Onsager's bound for 10 ions in a round harmonic trap

10 classical point ions move in three dimensions: 6 of kind A (charge q = 1, stiffness s = 1) and 4 of kind B (charge q = 1, stiffness s = 2). A pair at distance r has the energy qq′/r, and the trap gives each particle qsρ²/2, where ρ is its distance from the centre. Enclose the lowest energy E₀.

Bounds are rounded outwards (lower ones down, upper ones up). Percentage gaps come from the printed bounds.

Onsager's idea is to smear each charge over a ball of radius a. By Newton's theorem that can only lower the repulsions, and it adds the self-energy 3q²/(5a). The result is a charged fluid, whose energy is convex in its density, so it can't lie below the fluid's equilibrium.

The fluid. A layer that encloses the charge y balances at ρ³ = y/s, and adds (3/2)(sy²)^(1/3) per unit charge, whose integral is 0.9(sy⁵)^(1/3). Stiffer kinds lie inside, with empty gaps between them.
kind | y | ρ | energy
B | 0 to 4 | 0 to 1.26 | 11.43
A | 4 to 10 | 1.587 to 2.154 | 32.70
The total is 44.13.

Smearing also raises a particle's trap energy by (3/10)qsa². The two costs are least at a³ = q/s, when the ball has the fluid's density, and then total 0.9q²/a. The table uses the unrounded a.
kind | a | cost each | cost in all
A | 1 | 0.9 | 5.40
B | 0.7937 | 1.13393 | 4.54
Subtracting 9.94 gives E₀ ≥ 34.19.

The best of 300 numerical descents gives 34.19 ≤ E₀ ≤ 35.43. Its particles lie at these ρ:
kind | fluid | crystal | 2a | median distance to the nearest particle of any kind
A | 1.59–2.15 | 6 at 1.70–1.73 | 2.00 | 1.52
B | 0.00–1.26 | 4 at 0.84–0.91 | 1.59 | 1.32

Overlapping balls account for 1.1% of the gap (uncertified, from unrounded values): 15 AB pairs within 1.79, the closest at 1.51 (0.7%) and 6 BB pairs within 1.59, the closest at 1.32 (0.4%). The rest is the smeared crystal's energy above the fluid's. Relative to the correlation energy, 8.700, by which the crystal undercuts the 44.13 of the fluid, the gap is 14%. Other shapes, each at its best size, do no better:
smearing | lower bound | gap
hollow spheres | 33.70 | 20%
Gaussian clouds | 33.85 | 18%
balls of one radius, 0.894 | 34.06 | 16%

By the virial theorem the trap holds a third of E₀, so in any ground state its energy is between 11.39 and 11.81.